Valence bonds for a Heisenberg magnet on a graph of six sites and nine bonds

Site i has spin sᵢ and spin vector Sᵢ (ħ = 1). Enclose the lowest level E₀ of total spin 0, for
  (a) H = −S₁·S₂ + 3S₂·S₃ + 2S₂·S₄ − S₃·S₄ + 2S₃·S₅ + 2S₃·S₆ + 3S₄·S₅ + 3S₄·S₆ − S₅·S₆, with all spins 1/2
  (b) H = S₁·S₂ + S₂·S₃ + S₂·S₄ + S₃·S₄ + S₃·S₅ + S₃·S₆ + S₄·S₅ + S₄·S₆ + S₅·S₆, with all spins 1/2
  (c) H = 4S₁·S₂ + 4S₂·S₃ + 4S₂·S₄ + 4S₃·S₄ + 2S₃·S₅ + 2S₃·S₆ + 2S₄·S₅ + 2S₄·S₆ + S₅·S₆, with all spins 1/2
  (d) H = 2S₁·S₂ + S₂·S₃ + S₂·S₄ + 2S₃·S₄ + 5S₃·S₅ + 5S₃·S₆ + 5S₄·S₅ + 5S₄·S₆ + 5S₅·S₆, with all spins 1/2

Bounds, including those on percentages, are rounded outwards (lower ones down, upper ones up). Percentages come from the rounded numbers as printed.

(a) Let (i j) be the singlet ↑ᵢ↓ⱼ − ↓ᵢ↑ⱼ. A basis is a = (1 2)(3 4)(5 6), b = (1 6)(2 3)(4 5), c = (1 2)(3 6)(4 5), d = (1 4)(2 3)(5 6), e = (1 6)(2 5)(3 4). The operator Tᵢⱼ = ½ − 2Sᵢ·Sⱼ is 1 minus the swap, and crossed bonds reduce by (1 3)(2 4) = (1 2)(3 4) + (1 4)(2 3). It turns a, b, c, d, e into
  T₁₂: 2a, −c, 2c, −a, −a
  T₂₃: −d, 2b, −b, 2d, −b
  T₂₄: a + d, b + e, −a − b − d − e, a + d, b + e
  T₃₄: 2a, −e, −a, −a, 2e
  T₃₅: a + c, b + e, a + c, −a − b − c − e, b + e
  T₃₆: −c, −c, 2c, a + b + c + d + e, a + b + c + d + e
  T₄₅: −c, 2b, 2c, −b, −b
  T₄₆: a + c, b + d, a + c, b + d, −a − b − c − d
  T₅₆: 2a, −d, −a, 2d, −a
Here H = 3 + K/2 with K = T₁₂ − 3T₂₃ − 2T₂₄ + T₃₄ − 2T₃₅ − 2T₃₆ − 3T₄₅ − 3T₄₆ + T₅₆, and
  Ka = −a + d
  Kb = −19b + c − 4d − 5e
  Kc = −5a + 5b − 13c + 2d + 2e
  Kd = −4a − 11d
  Ke = −a + 3b + c + d − 4e

The characteristic polynomial is x⁵ + 48x⁴ + 830x³ + 6280x² + 19473x + 17160 = (x² + 12x + 15)(x³ + 36x² + 383x + 1144). At x = −19.05 − u, x³ + 36x² + 383x + 1144 is −(u³ + 21.15u² + 100.1075u + 0.952…), which has no zero for u ≥ 0, and at x = −19.04 it has the other sign, about 0.046. The factor x² + 12x + 15 first vanishes at −6 − √21 ≈ −10.58. So the lowest root lies between −19.05 and −19.04. Hence −6.525 ≤ E₀ ≤ −6.52. The best single pairing, (1 5)(2 3)(4 6), has −9/2, so resonance supplies between 30% and 32% of E₀.

(b) Here H = 9/4 + K/2 with K = −T₁₂ − T₂₃ − T₂₄ − T₃₄ − T₃₅ − T₃₆ − T₄₅ − T₄₆ − T₅₆, and
  Ka = −9a
  Kb = −7b + 2c − e
  Kc = a + 2b − 8c + d + e
  Kd = a − 7d
  Ke = 2a − 5e

The characteristic polynomial is x⁵ + 36x⁴ + 510x³ + 3552x² + 12161x + 16380 = (x + 5)(x + 7)(x + 9)(x² + 15x + 52). The lowest root is −15/2 − √17/2 ≈ −9.5616. Hence E₀ = −3/2 − √17/4 ≈ −2.5308. The best single pairing, (1 2)(3 6)(4 5), has −9/4, so resonance supplies about 11% of E₀.

(c) Here H = 25/4 + K/2 with K = −4T₁₂ − 4T₂₃ − 4T₂₄ − 4T₃₄ − 2T₃₅ − 2T₃₆ − 2T₄₅ − 2T₄₆ − T₅₆, and
  Ka = −26a
  Kb = −20b + 6c − d − 2e
  Kc = 5a + 8b − 20c + 4d + 4e
  Kd = 4a − 18d
  Ke = 5a − 16e

The characteristic polynomial is x⁵ + 100x⁴ + 3924x³ + 75488x² + 712064x + 2635776 = (x + 16)(x + 18)(x + 26)(x² + 40x + 352). The lowest root is −20 − 4√3 ≈ −26.9282. Hence E₀ = −15/4 − 2√3 ≈ −7.2141. The best single pairing, (1 2)(3 4)(5 6), has −27/4, so resonance supplies about 6.4% of E₀.

(d) Here H = 31/4 + K/2 with K = −2T₁₂ − T₂₃ − T₂₄ − 2T₃₄ − 5T₃₅ − 5T₃₆ − 5T₄₅ − 5T₄₆ − 5T₅₆, and
  Ka = −29a
  Kb = −23b + 7c − 4e
  Kc = −2a + 2b − 34c + d + e
  Kd = 3a − 23d
  Ke = 7a − 15e

The characteristic polynomial is x⁵ + 124x⁴ + 6034x³ + 143940x² + 1681581x + 7683840 = (x + 15)(x + 23)(x + 29)(x² + 57x + 768). The lowest root is −57/2 − √177/2 ≈ −35.1521. Hence E₀ = −13/2 − √177/4 ≈ −9.8260. The best single pairing, (1 2)(3 6)(4 5), has −9, so resonance supplies about 8.4% of E₀.